Beyond T2 with three-electron density matrices: bromomethane (CH₃Br), (6e, 6o)

The model geometry is C3v, with these bond lengths in Å: C–Br 1.93; each C–H 1.09. Angle: H1–C–H2 110°. H is the Coulomb Hamiltonian of 6 electrons in the 6 natural orbitals of a ¹A′ CASSCF/cc-pVDZ solution, with 19 inner orbitals (14 a′, 5 a″) kept full. This finite model is defined by its integrals in double precision, and its lower bounds say nothing about the continuum.

Orbitals (Cs labels; main atomic weights):
1 (a′): σ(C–H); H 1s 45%, C 2s 42%
2 (a′): σ(C–H1); C 2p 56%, H1 1s 28%
3 (a″): σ(C–H2, C–H3); C 2p 56%, H2/H3 1s 42%
4 (a′): σ*(C–H1); C 2p 37%, H1 1s 36%
5 (a″): σ*(C–H2, C–H3); H2/H3 1s 54%, C 2p 37%
6 (a′): σ*(C–H); H 1s 51%, C 2s 39%

The determinant Φ with occupations |222000⟩ lies at −2611.9998 hartree. E is H's lowest singlet eigenvalue, in millihartree (mEh) from there, and −E will be called the correlation energy. How much of the gap that the two-electron conditions leave do the four three-electron conditions close, and which of them matter?

Energy bounds are rounded outwards (lower ones down, upper ones up). The gaps and percentages that follow come from the printed numbers.

⟨H⟩ is linear in the one- and two-electron density matrices (the moments), so its minimum under conditions that every state obeys is a lower bound, here certified in interval arithmetic. The minimizing moments are called the optimum. With annihilators a, occupations n = a†a and their total N, ⟨B†B⟩ ≥ 0 for any linear combination B of monomials aa (D), a†a† (Q) or a†a (G). For aaa (T1) or a†aa (T2), the three-electron terms cancel in ⟨B†B + BB†⟩ ≥ 0. The moments are spin-invariant, and obey the sum rules ⟨X(N − 6)⟩ = ⟨XS_z⟩ = 0 for X = 1 or a†a.

Full CI (95 ¹A′ functions) gives a state Ψ with the leading weights |222000⟩ 0.971, |112101⟩ 0.0049, |121011⟩ 0.0049, |202200⟩ 0.0043, |220020⟩ 0.0043, |211110⟩ 0.0035. Ψ proves E ≤ −57.0291 and is numerically exact, so a lower bound's gap to that is its own slack. With two-electron moments alone:
conditions | E ≥ | gap | gap over −E | seconds
DQG | −60.94 | 3.9109 | 6.9% | 0.08
DQG+T1 | −57.700 | 0.6709 | 1.2% | 0.2
DQG+T1+T2 | −57.1053 | 0.0762 | 0.13% | 0.6

T1 and T2 each ask only that a sum of two squares be positive. With three-electron moments as further unknowns, each square can be held positive alone: ⟨B†B⟩ ≥ 0 for B of type aaa (D3) and a†a†a† (Q3), which add up to T1, and a†aa (E3) and a†a†a (F3), which add up to T2. The sum rules, now also with X = a†a†aa, tie the 20 electron triples to the 15 pairs. The unknowns grow from 204 to 1,579, and the new conditions are matrices of these sizes, by spatial symmetry.
operators | a′ | a″
D3, Q3, spin 1/2 | 36 | 34
D3, Q3, spin 3/2 | 8 | 12
E3, F3, spin 1/2 | 112 | 104
E3, F3, spin 3/2 | 44 | 46

Each line below adds some of them to DQG+T1+T2. An eigenvalue is the least value of a condition's mean square over B with coefficients of norm 1, and the last column has those below −10⁻⁵ of the conditions left out, at the optimum found. That optimum is uncertified. Its three-electron moments do not enter ⟨H⟩ and need not be unique, so one violated inequality can sometimes be mended at no cost, even where the whole condition cannot.
added | E ≥ | gap over −E | share of the DQG+T1+T2 gap closed | seconds | eigenvalues
D3 and Q3 | −57.1048 | 0.13% | 0.7% | 3.7 | E3 −0.00035, F3 −0.00038
E3 | −57.0364 | 0.013% | 90% | 5.0 | Q3 −0.00004, F3 −0.00006
F3 | −57.0374 | 0.015% | 89% | 4.8 | D3 −0.00004, E3 −0.00006
E3 and F3 | −57.0300 | 0.0016% | 99% | 6.0 | –
all four | −57.0300 | 0.0016% | 99% | 6.6 | –

With D3 and Q3, the optimum violates F3, for example on orbitals 1 [σ(C–H)], 2 [σ(C–H1)], 3 [σ(C–H2, C–H3)], 4 [σ*(C–H1)] and 5 [σ*(C–H2, C–H3)]. Take B₁ = a†₄↑a†₅↑a₃↓, B₂ = a†₁↑a†₅↑a₅↓ and B₃ = a†₂↑a†₅↑a₅↓.
rounded mean of | Ψ | optimum
B₁†B₁ = n₃↓(1−n₄↑)(1−n₅↑) = n₃↓ − n₃↓n₄↑ − n₃↓n₅↑ + n₃↓n₄↑n₅↑ | 0.977555 | 0.977380
B₂†B₂ = (1−n₁↑)(1−n₅↑)n₅↓ | 0.001654 | 0.001660
B₃†B₃ = (1−n₂↑)(1−n₅↑)n₅↓ | 0.001413 | 0.001397
B₁†B₂ = −(1−n₅↑)a†₁↑a†₃↓a₅↓a₄↑ | 0.007473 | 0.007388
B₁†B₃ = −(1−n₅↑)a†₂↑a†₃↓a₅↓a₄↑ | −0.033988 | −0.034283
B₂†B₃ = −(1−n₅↑)n₅↓a†₂↑a₁↑ | −0.000802 | −0.000836
For B = B₁ + 10B₂ + 29B₃, the last column gives ⟨B†B⟩ = 0.977380 + 100×0.001660 + 841×0.001397 + 20×0.007388 − 58×0.034283 − 580×0.000836 = −0.007277, against 0.044284 in Ψ. T2 lets this pass, because the optimum's ⟨BB†⟩ is about 4.0, which makes up for it. Imposing this 3×3 block alone gains next to nothing.

The optima can be compared with Ψ. In this selection, n with no arrow counts both spins.
rounded mean of | Ψ | all four | DQG+T1+T2 | DQG
n₁ | 1.985 | 1.985 | 1.985 | 1.982
n₂, n₃ | 1.979 | 1.979 | 1.979 | 1.977
n₄, n₅ | 0.020 | 0.020 | 0.020 | 0.022
n₆ | 0.019 | 0.019 | 0.019 | 0.018
a†₄↑a†₄↓a₂↓a₂↑ | −0.066 | −0.066 | −0.066 | −0.072
a†₆↑a†₆↓a₁↓a₁↑ | −0.041 | −0.041 | −0.041 | −0.042
a†₆↑a†₆↓a₂↓a₂↑ | −0.030 | −0.030 | −0.030 | −0.028

So −57.0300 ≤ E ≤ −57.0291. The three-electron conditions divide the gap by about 0.0762/0.0009 = 85, for 11 times the run time.